A particle in a polyiamond of 20 triangles

·· ·· ▲A ·· ▲B ·· ▲C ·· ··
·· ▲D ▼E ▲F ▼G ▲H ▼I ▲J ▼K
▲L ▼M ▲N ▼O ·· ▼P ▲Q ▼R ▲S
▼T ·· ·· ·· ·· ·· ·· ·· ··

These equilateral triangles of side 1 are joined along their common edges. Bound the lowest eigenvalue λ₁ of the continuum −∇² with hard walls. How fast do the bounds converge?

Bounds are rounded outwards (lower ones down, upper ones up), and the tabulated levels μ are rounded down. Gaps and errors come from the printed numbers.

The area is 5√3, so Faber–Krahn gives λ₁ ≥ 2.097. Along the three lattice directions, chord lengths ℓ are at most (4, 3, 3) in G; (4, 3, 2) in D, E, F, H, I and J; (3, 2, 2) in M, N, O, P, Q and R. Each chord costs at least π²/ℓ², |∇ψ|² is 2/3 of the three squared derivatives' sum, and no triangle, listed or not, has a smaller Σ1/ℓ² than the first, so λ₁ ≥ (2π²/3)(1/16 + 1/9 + 1/9) ≥ 1.873.

Crouzeix–Raviart functions are linear on each triangle and match only at edge midpoints. Their lowest level μ obeys μu = 16u − 4s, where s sums u over the other edges of an edge's two triangles. By Collatz–Wielandt, the largest s/u for any positive u on the 21 inner edges bounds μ from below:

edge | u | s | s/u ≤
AE | 34 | 40 + 68 = 108 | 3.177
BG | 58 | 87 + 97 = 184 | 3.173
CI | 54 | 94 + 79 = 173 | 3.204
DE | 40 | 34 + 24 + 68 = 126 | 3.150
DM | 24 | 40 + 16 + 20 = 76 | 3.167
EF | 68 | 34 + 40 + 87 + 56 = 217 | 3.192
FG | 87 | 58 + 68 + 56 + 97 = 279 | 3.207
FO | 56 | 68 + 87 + 24 = 179 | 3.197
GH | 97 | 58 + 87 + 94 + 71 = 310 | 3.196
HI | 94 | 54 + 97 + 71 + 79 = 301 | 3.203
HP | 71 | 97 + 94 + 35 = 226 | 3.184
IJ | 79 | 54 + 94 + 44 + 61 = 253 | 3.203
JK | 44 | 79 + 61 = 140 | 3.182
JR | 61 | 79 + 44 + 40 + 32 = 195 | 3.197
LM | 16 | 24 + 5 + 20 = 49 | 3.063
LT | 5 | 16 | 3.200
MN | 20 | 24 + 16 + 24 = 64 | 3.200
NO | 24 | 56 + 20 = 76 | 3.167
PQ | 35 | 71 + 40 = 111 | 3.172
QR | 40 | 61 + 35 + 32 = 128 | 3.200
RS | 32 | 61 + 40 = 101 | 3.157

So μ ≥ 16 − 4×93/29 = 92/29, from FG. Liu's bound 1/λ₁ ≤ 1/μ + (0.1893h)² allows for what such functions miss on triangles of side h. With h = 1 it gives λ₁ ≥ 2.848. From above, take a continuous piecewise linear ψ with these values on the lattice with h = 1/2, where dots lie on the wall:

             ·       ·       ·
           ·   ·   ·   ·   ·   ·
         ·   3   ·   3   ·   7   ·   ·   ·
       ·   5   6   6   9  15  15   7   ·
     ·   4   7   5   ·  13  19  14   ·
   ·   2   4   4   ·   ·  10  12   6   ·
 ·   0   ·   ·   ·       ·   ·   ·   ·   ·
   ·   ·
     ·

With Σψ² = 1876 and Σψψ′ = 3912 over neighbouring pairs, λ₁ ≤ 32(5628 − 3912)/(5628 + 3912) ≤ 5.756. On finer meshes, the same two methods give:

h | edges | μ | lower | upper | gap/upper | time
1/2 | 102 | 4.1877 | 4.036 | 5.742 | 30% | 8 ms
1/4 | 444 | 4.5711 | 4.5247 | 5.1215 | 12% | 20 ms
1/8 | 1848 | 4.7184 | 4.7059 | 4.9274 | 4.5% | 40 ms
1/16 | 7536 | 4.776153 | 4.77296 | 4.85905 | 1.8% | 0.3 s (also bounding λ₂ to λ₅)

Given λ₂ ≥ 5.5 from the last mesh, Lehmann–Goerisch with 2369 quartic functions narrows this to 4.8145 ≤ λ₁ ≤ 4.8161.

Against λ₁ ≈ 4.8153, halving h divides the lower bound's error by 2.68, 2.66 and 2.58 in turn, and the upper bound's by 3.03, 2.73 and 2.56. The widest corners are 300°, where ψ grows as r^(3/5), so the factor should tend to 2^(6/5) = 2.30 rather than 4.